Stretching zero-point energy of BrMgI

Consider the 2 bonds of BrMgI, leaving out all other motion: 1 is Mg–Br (2.332 Å, a = 1.28 Å⁻¹); 2 is Mg–I (2.537 Å, a = 1.17 Å⁻¹). With Δrᵢ a bond's extension and aᵢ its Morse parameter, let xᵢ = aᵢΔrᵢ ∈ ℝ, pᵢ = −i∂/∂xᵢ and yᵢ = 1 − exp(−xᵢ). Wilson's kinetic matrix and B3LYP/def2-TZVPP force constants, rounded and without couplings under 0.4%, give symmetric matrices g and f. In cm⁻¹, H = p·gp + y·fy, with

p·gp = 1.5p₁² + 1.14p₂² − 2.1p₁p₂,
y·fy = 26100y₁² + 25500y₂² + 1400y₁y₂.

Bound its lowest eigenvalue E. All claims are about this model, not about experiment.

Bounds, including any figure marked "at least" or "at most", are rounded outwards (lower ones down, upper ones up); within lower bounds, ε and d·η/2 are rounded up, and the bonds' energies down, while the full N is shrunk slightly. The percentages below come from the printed numbers.

Uncoupled, each bond would be a Morse oscillator with energy √(gᵢᵢfᵢᵢ) − gᵢᵢ/4, in all 197.489 + 170.214 = 367.703. Since |2gᵢⱼpᵢpⱼ| ≤ ε(gᵢᵢpᵢ² + gⱼⱼpⱼ²) for ε = |gᵢⱼ|/√(gᵢᵢgⱼⱼ), and likewise for f, paying for the cross terms leaves the shares (0.197, 0.197) of the gᵢᵢ and (0.972, 0.972) of the fᵢᵢ. So E ≥ 86.5 + 74.55 = 161.05, and with one quantum in bond 2 the next level is at least 309.82.

Completing a square with any vector field F(x) gives p·gp ≥ div F − F·g⁻¹F. Take F = N(y − η) for a matrix N with diagonal d, so that div F = Σdᵢ(1 − yᵢ), and put η = f⁻¹d/2. What remains is a quadratic form, and

E ≥ tr N − d·η/2 whenever f − Nᵀg⁻¹N ⪰ 0.

For N = diag(93, 72.9) that matrix has the pivots 9870, 78.2, and E ≥ 165.9 − 0.14. The choice N = √(gf) makes the matrix vanish. Its trace is half the sum of the harmonic frequencies 164.1, 490.0, which before their rounding is at least 327.033. It has d = (178.93, 148.11) and η = (0.00335, 0.00281), whose unrounded values give d·η/2 ≤ 0.509. A rounded version that passes the test exactly is N = [178.92, −78.66; −81.36, 148.1], which gives 326.511.

From above, take the product of exp(−bᵢ(1 − mᵢ)xᵢ + bᵢyᵢ), with b = (131.9, 149.6) and means ⟨y⟩ = m = (0.0037, 0.00324). Its energy is 183.55 (kinetic) + 183.52 (variances) + 0.64 (m·fm). Ritz's method multiplies it by polynomials in y. Each distance below is to the best opposite bound, 326.524 or 326.586, relative to the anharmonic correction 0.509.

method | bound | distance | time
N diagonal | ≥ 165.76 | 31600% | 20 ms
N full (4 entries) | ≥ 326.524 | 12% | 2 ms
degree 0 (1 function) | ≤ 367.8 | 8110% | 10 ms
degree 2 (6 functions) | ≤ 333.1 | 1290% | 10 ms
degree 4 (15 functions) | ≤ 327.9 | 270% | 10 ms
degree 6 (28 functions) | ≤ 326.85 | 64% | 10 ms
degree 8 (45 functions) | ≤ 326.65 | 25% | 10 ms
degree 12 (91 functions) | ≤ 326.588 | 13% | 20 ms
degree 16 (153 functions) | ≤ 326.586 | 12% | 20 ms

Temple's inequality cannot start, since 309.82 is 16.8 below the trial energy. So 326.524 ≤ E ≤ 326.586 for BrMgI, and the uncoupled value is too high by at least 41.

Relative to the diagonal, bonds 1 and 2 are coupled by −0.803 in g and 0.027 in f, and their y's have correlation −0.511 in the Ritz state. Ignoring it costs at most 170 from below (N diagonal) and at most 42 from above (a product).

Gaps and ratios use the printed bounds unless stated. Intermediate decimals and uncertified values are each rounded from full precision. The final lower bound is that of the full N, kept to eight decimals. The rounded N that is printed proves less.